Certified correlations of the spin-(½, ½, 3/2, ½, ½) Heisenberg chain of corner-sharing hexagons

Each cell n ∈ ℤ has spins aₙ, bₙ, cₙ, dₙ and fₙ of lengths ½, ½, 3/2, ½ and ½ (ħ = 1), and

H = Σₙ [aₙ·bₙ + aₙ·cₙ + dₙ·aₙ₊₁ + fₙ·aₙ₊₁ + 0.5 (bₙ·dₙ + cₙ·fₙ)].

Bound the mean of O = dₙ·aₙ₊₁, averaged over n, in every ground state, and then other correlations.

Bounds, including those on probabilities, are rounded outwards (lower ones down, upper ones up). Widths and probabilities come from the printed bounds.

The spectrum of O runs from −0.75 to 0.25. A matrix-product state of bond dimension χ = 48 has energy at most U = −2.7171 per cell. A ground state of H is a trial state for H + tΣₙO, so if that operator's energy is at least L(t), then t⟨O⟩ ≥ L(t) − U.

For t = 1, that operator is the sum of the translates of

K = a₂·b₂ + a₂·c₂ + 2 d₁·a₂ + f₁·a₂ + 0.5 b₁·d₁ + 0.5 c₁·f₁.

The lowest sectors of K begin at −3.179 for total spin ½, −3.125 for 3/2 and −3.018 for 5/2. So ⟨O⟩ ≥ (−3.179 + 2.7171)/1 ≥ −0.462.

For t = −1, take

K = a₁·b₁ + a₁·c₁ + f₁·a₂ + 0.5 b₁·d₁ + 0.5 c₁·f₁.

The lowest sectors of K begin at −2.142 for total spin 0, −2.7342 for 1 and −2.363 for 2. So ⟨O⟩ ≤ (−2.735 + 2.7171)/(−1) ≤ 0.018.

Averaged over translations, any state's density matrix on the consecutive sites a₁, b₁, c₁, d₁, f₁, a₂, b₂, c₂, d₂ (written a₁…d₂) has equal marginals on its first and last four spins. Minimizing the energy over all such matrices, at round values of t picked with hindsight from the optimization below, gives:

t | L(t) | ⟨O⟩
−2 | −2.574 | ≤ −0.071
−1 | −2.562 | ≤ −0.155
−0.5 | −2.640 | ≤ −0.154
0.5 | −2.938 | ≥ −0.442
1 | −3.147 | ≥ −0.430
2 | −3.653 | ≥ −0.468

With t optimized for each side, and shown rounded, the interval closes as follows. Each row rests on separate certificates, which are not printed. At infinite t, H drops out, which leaves a bound on O alone, such as an end of its spectrum. Widths are fractions of the operator's spectral range.

best cluster tried of each length, by L(0) | L(0) | best t (lower, upper) | ⟨O⟩ | width | time
a₁…a₂ | −3.106 | ∞, −1.33 | −0.75 to −0.003 | 75% | 0.08 s
b₁…c₂ | −2.788 | 0.98, −0.85 | −0.444 to −0.133 | 31% | 0.3 s
a₁…c₂ | −2.768 | 0.83, −0.71 | −0.431 to −0.162 | 27% | 0.5 s
a₁…d₂ | −2.767 | 0.8117, −0.71 | −0.427 to −0.164 | 26% | 0.7 s

Without any U, a₁…d₂ allows −0.75 to 0.25; with U = −1.99999 (χ = 1), −0.707 to 0.246; with U = −2.532 (χ = 2), −0.561 to 0.004; with U = −2.688 (χ = 4), −0.459 to −0.127; with U = −2.7093 (χ = 8), −0.437 to −0.153.

The same method bounds other means. The last two columns, from the density matrix that gives L(0) and from the trial state, are uncertified.

operator | spectral range | proved on a₁…d₂ | width | at L(0) | trial state
aₙ·bₙ | 1 | −0.426 to −0.159 | 27% | −0.299 | −0.295
aₙ·cₙ | 2 | −1.173 to −0.862 | 16% | −1.042 | −1.039
dₙ·aₙ₊₁ | 1 | −0.427 to −0.164 | 26% | −0.300 | −0.294
fₙ·aₙ₊₁ | 1 | −0.396 to −0.152 | 24% | −0.277 | −0.257
bₙ·dₙ | 1 | −0.663 to −0.337 | 33% | −0.526 | −0.510
cₙ·fₙ | 2 | −1.244 to −1.011 | 12% | −1.171 | −1.155
bₙ·cₙ | 2 | 0.411 to 0.744 | 17% | 0.640 | 0.634
cₙ·dₙ | 2 | −1.029 to −0.394 | 32% | −0.752 | −0.696
dₙ·fₙ | 1 | 0.096 to 0.247 | 15% | 0.197 | 0.193

These averages over n have consequences. The spins aₙ and cₙ are entangled for at least some n, as −0.862 < −0.75, the limit for separable states. The spins bₙ and dₙ are entangled for at least some n, as −0.337 < −0.25, and form a singlet with mean probability 58.7 to 91.3%. The spins cₙ and fₙ are entangled for at least some n, as −1.011 < −0.75.